Closed-form bounds for a C₁₆H₁₄ hydrocarbon with two hexagons in the Hubbard model

The molecule is C₁₆H₁₄, with the SMILES C=Cc1ccc(C=Cc2ccccc2)cc1. Its 16 carbons, numbered in that order, have one π orbital each, and the 17 bonds are 1–2–…–14, 15–16, 3–16, 6–15 and 9–14. The Hamiltonian is H = −t Σ hᵢⱼ + U Σ nᵢ↑nᵢ↓, where hᵢⱼ = Σσ (c†ᵢσ cⱼσ + h.c.) hops along a bond. Here t = 1 and U = 8, so energies are in units of t.

We bracket E₀, the lowest energy of this finite lattice model with 16 π electrons, from the bond graph and its spectrum. Working figures are rounded, while bounds come from interval arithmetic.

Bounds are rounded outwards (lower ones down, upper ones up), and working figures to the nearest. Gaps and percentages come from the printed bounds, and a percentage after “at least” is rounded down.

The graph is bipartite, with the eight atoms 1, 3, 5, 7, 9, 11, 13 and 15 on one sublattice and eight on the other, so by Lieb's theorem the ground state has spin 0. Its adjacency matrix A has no zero eigenvalues, and the eigenvalues are ±x, where y = x² solves y⁸ − 17y⁷ + 115y⁶ − 400y⁵ + 777y⁴ − 859y³ + 523y² − 156y + 16 = 0. So x = 2.2475, 2.1123, 1.6840, 1.3120, 1 (twice), 0.8550 and 0.4460. Dropping the repulsion gives E₀ ≥ −2Σx ≥ −21.314.

Langer and Mattis's bound splits H − 32 by spin, into two copies of Tσ + 2Σsᵢ(nᵢσ − ½), where Tσ is one spin's hopping and sᵢ = 2nᵢ,−σ − 1 = ±1 is conserved. With s the diagonal matrix of those signs, each is at least −½tr√(A² + 4 − 2(As + sA)). Changing sign on one sublattice reverses only the last term, so by concavity it can be dropped:
E₀ ≥ 32 − tr√(A² + 4) ≈ 32 − 2(3.0085 + 2.9089 + 2.6145 + 2.3919 + 2×2.2361 + 2.1751 + 2.0491) = −7.2404, and the certified bound is E₀ ≥ −7.241.

Counting closed walks avoids the eigenvalues. From tr A² = 34, Jensen's inequality gives E₀ ≥ 32 − 16√(17/8 + 4) ≥ −7.598. The graph has 17 bonds, 21 two-bond paths, 25 three-bond paths, three three-armed stars and two 6-cycles, so tr A⁴ = 2×17 + 4×21 = 118 and tr A⁶ = 2×17 + 12×21 + 6×25 + 12×3 + 12×2 = 496. The Gauss rule with these moments of y = x² has nodes at the roots of 61y² − 327y + 245, 0.9005 and 4.4601, with weights 10.4961 and 5.5039. It can only overestimate √(y + 4), whose fourth derivative is negative, so E₀ ≥ −7.245, which recovers 99% of the 0.357 that Jensen lost.

For upper bounds, let the two spins fill the negative levels of −A with opposite staggered potentials ±Δ. At Δ = 3.7, with ω = √(x² + Δ²), each eigenvalue ±x contributes −x²/ω to the hopping energy and Δ/ω to the total staggered moment.

x | eigenvalues | ω | x²/ω | Δ/ω
2.2475 | 2 | 4.3291 | 1.1668 | 0.8547
2.1123 | 2 | 4.2605 | 1.0473 | 0.8684
1.6840 | 2 | 4.0652 | 0.6976 | 0.9102
1.3120 | 2 | 3.9257 | 0.4385 | 0.9425
1.0000 | 4 | 3.8328 | 0.2609 | 0.9654
0.8550 | 2 | 3.7975 | 0.1925 | 0.9743
0.4460 | 2 | 3.7268 | 0.0534 | 0.9928

The hopping energy is −8.2358, and the moment per atom is m = 0.93421. Each atom's double occupancy is (1 − mᵢ²)/4, and uneven moments only lower the total, so this spin-density wave's repulsion is at most 32(1 − m²) ≈ 4.0721, and E₀ ≤ −4.163. A self-consistent unrestricted determinant reaches −4.169, with |n↑ − n↓| = 0.97 (1), 0.94 (2, 4, 5, 7, 8, 10, 11, 12, 13, 14, 15, 16) and 0.91 (3, 6, 9) on the atoms in brackets.

A product of singlets puts the six-electron ground state on the hexagons {3, 4, 5, 6, 15, 16} and {9, 10, 11, 12, 13, 14} (at most −2.0481 each) and the two-electron one on 1–2 and 7–8 (4 − √20 = −0.4721 each). The other three bonds average to zero, so E₀ ≤ −5.040.

With the product of singlets, −7.241 ≤ E₀ ≤ −5.040, a gap of 44% of that state's binding energy from separate atoms. A matrix-product state of bond dimension 200 reaches −5.555, so at least 23% of that gap is on the upper side. The ground state is also a trial state at any other U′, with energy E₀ + (U′ − 8)D, where D = Σ⟨nᵢ↑nᵢ↓⟩. Langer and Mattis's bound is −11.289 at U′ = 4 and −3.727 at U′ = 17.5, so (−3.727 + 5.555)/9.5 ≤ D ≤ (−5.555 + 11.289)/4. The mean double occupancy D/16 therefore lies between 0.012 and 0.090.